Ising model on the rock-salt lattice, with J₁, J₂, J₂′, J₃ and h

The infinite rock-salt lattice consists of the integer points (x, y, z), of type A where x + y + z is even and B where it is odd, with metric R² = x² + y² + z². Each site has a spin σ = ±1, and H = Σ J σᵢσⱼ − Σ h σᵢ, counting each pair once, with couplings labelled by symmetry class.

class | R² | example | pairs per site
1 | 1 | (0,0,0) to (1,0,0), A–B | 3
2 | 2 | (0,0,0) to (1,1,0), A–A | 3
2′ | 2 | (1,0,0) to (0,1,0), B–B | 3
3 | 3 | (0,0,0) to (1,1,1), A–B | 4

Bound the ground-state energy per site, E₀, for (J₁, J₂, J₂′, J₃, h) = (3, −1, 1, −1, 20), (3, 1, 1, −1, 14), (4, 1, 2, 1, 20) and (10, 7, 5, 1, 49).

With spatial averages M = ⟨σ⟩ and C = ⟨σᵢσⱼ⟩, the energy per site is E = 3J₁C₁ + 3J₂C₂ + 3J₂′C₂′ + 4J₃C₃ − (1/2)hM_A − (1/2)hM_B. An inequality that holds in every state of a small cluster can be averaged over all the cluster's symmetry images. That makes it a linear constraint on these moments in any configuration, periodic or not. Below, a, b, c, … are the values on a cluster's sites, in order, and brackets give the classes of their pairs. Each step adds a constraint that the last optimum violates, and minimizes E again. The steps were picked from a wider search, with the final certificate known.

For (3, −1, 1, −1, 20), E = −10M_A − 10M_B + 9C₁ − 3C₂ + 3C₂′ − 4C₃. Term by term, E ≥ −39 at the moments (M_A, M_B, C₁, C₂, C₂′, C₃) = (1, 1, −1, 1, −1, 1).
On the pair a (0,0,0), b (1,0,0) [types AB; in class 1], L₁ = ⟨(1−a)(1−b)⟩ = 1 − M_A − M_B + C₁ ≥ 0. It was −2 at the last optimum; now linear programming gives E ≥ −21 at (1, 1, 1, 1, −1, 1).
On (1,0,0), (0,1,0) [types BB; in class 2′], L₂ = ⟨(1−a)(1−b)⟩ = 1 − 2M_B + C₂′ ≥ 0. It was −2; now E ≥ −20 at (1, 0, 0, 1, −1, 1).
On (0,0,0), (1,1,1) [types AB; in class 3], L₃ = ⟨(1−a)(1+b)⟩ = 1 − M_A + M_B − C₃ ≥ 0. It was −1; now E ≥ −19 at (0, 0, −1, 1, −1, 1).
On the right triangle a (0,0,0), b (1,1,0), c (0,0,1) [types AAB; ac in class 1; ab in 2; bc in 3], ⟨(a−b+c)²⟩ = 3 + 2C₁ − 2C₂ − 2C₃ ≥ 1, as the sum is odd, so L₄ = 1 + C₁ − C₂ − C₃ ≥ 0. It was −2; now E ≥ −16 at (1, 0, 0, 1, −1, 0).
On (1,0,0), (0,1,0), (0,0,1) [types BBB; all pairs in class 2′], (a+b+c)² ≥ 1 gives L₅ = 1 + 3C₂′ ≥ 0. It was −2; now E ≥ −47/3 at (1, 1/3, 1/3, 1, −1/3, 1/3).
On the regular tetrahedron a (1,0,0), b (0,1,0), c (0,0,1), d (1,1,1) [types BBBB; all pairs in class 2′], ⟨(a+b+c+d−1)²⟩ = 5 − 8M_B + 12C₂′ ≥ 1, so L₆ = 1 − 2M_B + 3C₂′ ≥ 0. It was −2/3; now E ≥ −31/2 at (1, 1/2, 1/2, 1, 0, 1/2).
The certificate is E + 31/2 = (15/2)L₁ + (9/4)L₂ + (5/2)L₃ + (3/2)L₄ + (1/4)L₆ + (3/2)(1 − C₂), in which no term is negative. From above, a search of periodic cells suggests σ = −1 only at (1,0,0), with periods (2,0,0), (0,2,0), (0,0,2) (8-site cell). Per cell 6 of 24, 0 of 24, 12 of 24 and 8 of 32 pairs are antiparallel, which matches the optimum, so E₀ = −31/2.
Relative to the ordering energy (a uniformly random configuration’s energy minus this one’s), 31/2, the gap went 152%, 35%, 29%, 23%, 3.2%, 1.1%, 0, and dropping one constraint reopens it to 74% (L₁), 9.7% (L₂), 3.2% (L₃), 9.7% (L₄) or 1.1% (L₆). For general couplings the multipliers are (6J₁ + 8J₃ + h)/4 on L₁, (3h − 18J₁ − 12J₂′ − 24J₃)/8 on L₂, (h − 6J₁ − 8J₃)/4 on L₃, (6J₁ − 8J₃ − h)/4 on L₄, (6J₁ + 12J₂′ + 8J₃ − h)/8 on L₆ and (8J₃ + h − 6J₁ − 12J₂)/4 on (1 − C₂). Varying h alone, the proof holds for 14 ≤ h ≤ 22. Below 14 the structure is beaten by σ = −1 only at (0,0,0), (1,1,1), with periods (2,0,0), (0,2,0), (0,0,2) (8-site cell), with moments (1/2, 1/2, 0, 0, 0, 1). Above 22 it is beaten by σ = +1 everywhere, with moments (1, 1, 1, 1, 1, 1).

For (3, 1, 1, −1, 14), E = −7M_A − 7M_B + 9C₁ + 3C₂ + 3C₂′ − 4C₃. With L₁ to L₆, E ≥ −17 at (0, 0, −1, −1, −1/3, 1).
On (0,0,0), (1,1,0), (1,0,1) [types AAA; all pairs in class 2], (a+b+c)² ≥ 1 gives L₇ = 1 + 3C₂ ≥ 0. It was −2; now E ≥ −13 at (1/3, 1/3, −1/3, −1/3, −1/9, 1).
On (0,0,0), (1,0,0), (1,1,1) [types ABB; ab in 1; bc in 2′; ac in 3], (a+b−c)² ≥ 1 gives L₈ = 1 + C₁ − C₂′ − C₃ ≥ 0. It was −2/9, but (1/3, 0, −2/3, −1/3, −1/3, 2/3) still reaches −13.
On the tetrahedron a (0,0,0), b (1,0,0), c (0,1,0), d (0,0,1) [types ABBB; ab, ac, ad in 1; bc, bd, cd in 2′], ⟨(a+b+c+d−1)²⟩ = 5 − 2M_A − 6M_B + 6C₁ + 6C₂′ ≥ 1, so L₉ = 2 − M_A − 3M_B + 3C₁ + 3C₂′ ≥ 0. It was −4/3; now E ≥ −12 at (1/2, 1/2, 0, −1/3, 0, 1).
On (0,0,0), (1,1,0) [types AA; in class 2], L₁₀ = ⟨(1−a)(1−b)⟩ = 1 − 2M_A + C₂ ≥ 0. It was −1/3; now E ≥ −100/9 at (1/3, 1/2, −1/18, −1/3, 0, 17/18).
On the sites of L₃, L₁₁ = ⟨(1+a)(1−b)⟩ = 1 + M_A − M_B − C₃ ≥ 0. It was −1/9; now E ≥ −11 at (1/2, 1/2, 0, 0, 0, 1).
The certificate is E + 11 = 3L₈ + 2L₉ + 3L₁₀ + L₁₁. Take σ = −1 only at (0,0,0), (1,1,1), with periods (2,0,0), (0,2,0), (0,0,2) (8-site cell). Per cell 12 of 24, 12 of 24, 12 of 24 and 0 of 32 pairs are antiparallel, which matches the optimum, so E₀ = −11.
Relative to the ordering energy, 11, the gap went 55%, 18%, 18%, 9.1%, 1.0%, 0, and dropping one constraint reopens it to 12% (L₈), 18% (L₉), 9.1% (L₁₀) or 1.0% (L₁₁). The simpler choice of σ = −1 only where x + z ≡ 0 mod 2 (4-site cell) has moments (0, 0, −1/3, −1/3, −1/3, 1), so the certificate's nonzero term is L₁₀ = 2/3, and it lies 3·(2/3) = 2 above the lower bound.

For (4, 1, 2, 1, 20), E = −10M_A − 10M_B + 12C₁ + 3C₂ + 6C₂′ + 4C₃. With L₁ to L₁₁, E ≥ −49/3 at (1/3, −1/3, −1, −1/3, 1/9, −1).
On (0,0,0), (1,0,0), (1,1,0) [types ABA; ab, bc in 1; ac in 2], (a+b+c)² ≥ 1 gives L₁₂ = 1 + 2C₁ + C₂ ≥ 0. It was −4/3; now E ≥ −15 at (1, −1, −1, 1, −1/3, −1).
On the square a (0,0,0), b (1,0,0), c (0,1,0), d (1,1,0) [types ABBA; ab, ac, bd, cd in 1; ad in 2; bc in 2′], ⟨(a+b+c+d−1)²⟩ = 5 − 4M_A − 4M_B + 8C₁ + 2C₂ + 2C₂′ ≥ 1, so L₁₃ = 2 − 2M_A − 2M_B + 4C₁ + C₂ + C₂′ ≥ 0. It was −4/3; now E ≥ −14 at (1/2, 1/2, 0, 0, 0, −1).
On the sites of L₃, L₁₄ = ⟨(1−a)(1−b)⟩ = 1 − M_A − M_B + C₃ ≥ 0. It was −1; now E ≥ −11 at (1, −1/3, −1/3, 1, −1/3, −1/3).
On a (0,0,0), b (1,0,0), c (0,1,0), d (0,0,1), e (1,1,1) [types ABBBB; ab, ac, ad in 1; bc, bd, be, cd, ce, de in 2′; ae in 3], ⟨(2a+b+c+d+e−1)²⟩ = 9 − 4M_A − 8M_B + 12C₁ + 12C₂′ + 4C₃ ≥ 1, so L₁₅ = 2 − M_A − 2M_B + 3C₁ + 3C₂′ + C₃ ≥ 0. It was −2/3; now E ≥ −21/2 at (1/2, 1/4, −1/12, 0, −1/6, −1/4).
On a (0,0,0), b (0,1,0), c (1,1,0), d (0,0,1), e (1,0,1) [types ABABA; ab, ad, bc, de in 1; ac, ae, ce in 2; bd in 2′; be, cd in 3], ⟨(a+b+c+d+e−2)²⟩ = 9 − 12M_A − 8M_B + 8C₁ + 6C₂ + 2C₂′ + 4C₃ ≥ 1, so L₁₆ = 4 − 6M_A − 4M_B + 4C₁ + 3C₂ + C₂′ + 2C₃ ≥ 0. It was −1; now E ≥ −10 at (1, −1/2, −1/2, 1, 0, −1/2).
The certificate is E + 10 = (3/2)L₁ + (3/4)L₁₃ + L₁₄ + (3/2)L₁₅ + (3/4)L₁₆. Take σ = −1 only at (1,0,0), (0,1,0), (0,0,1), with periods (2,0,0), (0,2,0), (0,0,2) (8-site cell). Per cell 18 of 24, 0 of 24, 12 of 24 and 24 of 32 pairs are antiparallel, which matches the optimum, so E₀ = −10.
Relative to the ordering energy, 10, the gap went 63%, 50%, 40%, 10%, 5.0%, 0, and dropping one constraint reopens it to 2.3% (L₁), 4.3% (L₁₃), 5.6% (L₁₄), 10% (L₁₅) or 5.0% (L₁₆). The simpler choice of σ = −1 only at (0,0,1), with periods (1,0,1), (1,0,−1), (0,2,0) (4-site cell) has moments (1, 0, 0, 1, −1/3, 0), so the certificate's nonzero terms are L₁₃ = 2/3 and L₁₆ = 2/3, and it lies (3/4)·(2/3) + (3/4)·(2/3) = 1 above the lower bound.

For (10, 7, 5, 1, 49), E = −(49/2)M_A − (49/2)M_B + 30C₁ + 21C₂ + 15C₂′ + 4C₃. With L₁ to L₁₆, E ≥ −305/12 at (1/3, 1/2, 0, −1/3, 0, 1/2).
On the regular tetrahedron a (0,0,0), b (1,1,0), c (1,0,1), d (0,1,1) [types AAAA; all pairs in class 2], ⟨(a+b+c+d−1)²⟩ = 5 − 8M_A + 12C₂ ≥ 1, so L₁₇ = 1 − 2M_A + 3C₂ ≥ 0. It was −2/3; now E ≥ −299/12 at (0, 1/2, −1/6, −1/3, 0, −1/6).
On a (0,0,0), b (1,0,0), c (0,1,0), d (1,1,0), e (0,0,1), f (1,0,1), g (0,1,1) [types ABBABAA; ab, ac, ae, bd, bf, cd, cg, ef, eg in 1; ad, af, ag, df, dg, fg in 2; bc, be, ce in 2′; bg, cf, de in 3], ⟨(a+b+c+d+e+f+g−2)²⟩ = 11 − 16M_A − 12M_B + 18C₁ + 12C₂ + 6C₂′ + 6C₃ ≥ 1, so L₁₈ = 5 − 8M_A − 6M_B + 9C₁ + 6C₂ + 3C₂′ + 3C₃ ≥ 0. It was −2; now E ≥ −89/4 at (0, 1/2, −1/6, −1/3, 0, 1/2).
The certificate is E + 89/4 = (9/8)L₂ + (27/16)L₆ + (5/4)L₁₁ + (57/16)L₁₃ + (37/16)L₁₇ + (7/4)L₁₈. Take σ = −1 only at (0,0,0), (1,1,0), (0,0,1), with periods (2,0,0), (0,2,0), (0,0,2) (8-site cell). Per cell 14 of 24, 16 of 24, 12 of 24 and 8 of 32 pairs are antiparallel, which matches the optimum, so E₀ = −89/4.
Relative to the ordering energy, 89/4, the gap went 14%, 12%, 0, and dropping one constraint reopens it to 1.1% (L₂), 1.9% (L₁₃), 6.6% (L₁₇) or 12% (L₁₈). Dropping just L₆ or L₁₁ costs nothing. As C₁ = −1/6 − (3/4)L₂ + (1/8)L₆ + (1/2)L₁₁ − (1/8)L₁₃ − (7/24)L₁₇ + (1/6)L₁₈, any configuration within ε of E₀ has −1/6 − (2/3)ε ≤ C₁ ≤ −1/6 + (2/5)ε.

The searches whose results were kept took 0.8 s.